Freezing one spin at a time: a lower bound for an eight-site piece of the triangular lattice in the Hubbard model

The sites, with one orbital each, lie on a triangular grid:

 1   2   3
   4   5   6
     7       8

The 12 nearest-neighbour bonds are 1–2–3, 4–5–6, 1–4, 2–4, 2–5, 3–5, 3–6, 4–7, 5–7 and 6–8. The Hamiltonian is H = −t Σ hᵢⱼ + U Σ nᵢ↑nᵢ↓, where hᵢⱼ = Σσ (c†ᵢσ cⱼσ + h.c.) hops along a bond. Here t = −1 and U = 3, so energies are in units of |t|.

We bound E₀, the lowest energy of this finite lattice model with eight electrons, from below using only 8×8 matrices.

Bounds are rounded outwards (lower ones down, upper ones up, after a tiny safety margin that can shift even round values), unless marked “about”. Gaps and percentages come from the printed numbers.

The one-electron levels are −2, −1.618, −1.275, −1, 0.300, 0.618, 1.510 and 3.465, so eight free electrons close a shell below a gap of 1.300. Minimizing the one-body part and the interaction separately gives about −11.79. From above, the best determinant found, which breaks spin symmetry with |n↑ − n↓| up to 0.69, gives −5.782 and a Lanczos vector of spin 0 over 4900 determinants gives E₀ ≤ −6.789, a correlation energy of 1.007.

Every multiplet has a state with four electrons of each spin. Write H = H↑ + H↓, where H↑ has the up spins' one-body terms and half of the interaction. The down electrons don't move in H↑ (a Falicov–Kimball model), so its minimum is found by freezing them on four sites, raising those by 1.5, and filling the lowest four levels. H↓ has the same minimum. There are 70 patterns, and all were bounded in interval arithmetic in <0.01 s. These are the lowest eight and the highest two. A bond is cut if just one of its ends holds a frozen electron.

frozen on | equivalent patterns | bonds cut | moving electrons there | energy ≥
{1, 3, 7, 8} | 1 | 8 | 1.03 | −3.8790
{2, 3, 7, 8} | 1 | 8 | 1.10 | −3.7293
{1, 5, 7, 8} | 1 | 8 | 1.10 | −3.7293
{1, 6, 7, 8} | 1 | 6 | 1.16 | −3.7201
{3, 4, 7, 8} | 1 | 8 | 1.11 | −3.6989
{1, 3, 6, 7} | 1 | 8 | 1.07 | −3.6889
{1, 3, 4, 8} | 1 | 8 | 1.09 | −3.6775
{1, 2, 7, 8} | 1 | 7 | 1.18 | −3.6758
{3, 4, 5, 7} | 1 | 6 | 1.64 | −3.0652
{2, 3, 4, 5} | 1 | 6 | 1.64 | −2.9976

With {1, 3, 7, 8} frozen, the filled levels are −1.768, −1.351, −0.500 and −0.260, and the next is 1.658. Before rounding, the filled levels add up to the table's first energy, so E₀ ≥ 2×(−3.8790) = −7.7580. That closes 81% of the distance from −11.79 to the upper bound and leaves 96% of the correlation energy.

Nothing yet makes the frozen and the moving electrons share one density, as the two spins do at Sᶻ = 0 in any multiplet. Adding Σ wᵢ(nᵢ↑ − nᵢ↓) to H↑ and subtracting it from H↓ leaves H unchanged, and keeps the halves mirror images. A moving electron now pays wᵢ and a frozen one −wᵢ. The table gives densities per spin and site for the pattern above, each rounded on its own, and tuned values of w, with w₁ = 0.

site | frozen | moving | trial state | w
1 | 1 | 0.28 | 0.48 | 0
2 | 0 | 0.75 | 0.52 | 0.05
3 | 1 | 0.34 | 0.50 | 0.05
4 | 0 | 0.74 | 0.53 | 0.15
5 | 0 | 0.73 | 0.54 | 0.19
6 | 0 | 0.74 | 0.48 | −0.16
7 | 1 | 0.26 | 0.48 | 0.02
8 | 1 | 0.15 | 0.46 | −0.28

lowest patterns now | bonds cut | filled levels' sum ≥ | Σw over the pattern | energy ≥
{2, 4, 5, 8} | 8 | −3.4342 | 0.11 | −3.5442
{1, 3, 6, 7} | 8 | −3.6323 | −0.09 | −3.5423
{1, 3, 4, 5} | 8 | −3.1516 | 0.39 | −3.5416
{1, 3, 5, 6} | 7 | −3.4613 | 0.08 | −3.5413
{1, 5, 7, 8} | 8 | −3.6103 | −0.07 | −3.5403
{1, 3, 5, 8} | 9 | −3.5801 | −0.04 | −3.5401

So E₀ ≥ 2×(−3.5442) = −7.0884, and the gap shrinks by 69%, to 30% of the correlation energy. For other U and electron numbers N the same steps give:

U | N | a lowest pattern at w = 0 | bonds cut | E₀ ≥ | with tuned w | E₀ ≤ (determinant)
−4 | 8 | {2, 4, 5, 6} | 8 | −22.810 | −22.297 | −20.990
0.5 | 8 | {1, 3, 7, 8} | 8 | −10.964 | −10.810 | −10.760
2 | 8 | {1, 3, 7, 8} | 8 | −8.881 | −8.350 | −7.712
4 | 8 | {1, 3, 7, 8} | 8 | −6.810 | −6.107 | −4.248
8 | 8 | {1, 3, 7, 8} | 8 | −4.264 | −3.824 | −2.210
16 | 8 | {1, 2, 6, 7} | 9 | −2.282 | −2.145 | −1.121
3 | 2 | {4} | 4 | −4.001 | −3.745 | −3.618
3 | 4 | {7, 8} | 3 | −7.003 | −6.475 | −6.032
3 | 6 | {1, 2, 8} | 5 | −8.625 | −7.833 | −6.664
3 | 10 | {2, 3, 4, 6, 7} | 8 | −3.316 | −3.064 | −2.198
3 | 12 | {1, 2, 3, 4, 5, 6} | 3 | 2.504 | 3.195 | 3.703
3 | 14 | {1, 2, 3, 4, 5, 6, 7} | 1 | 11.082 | 11.455 | 11.583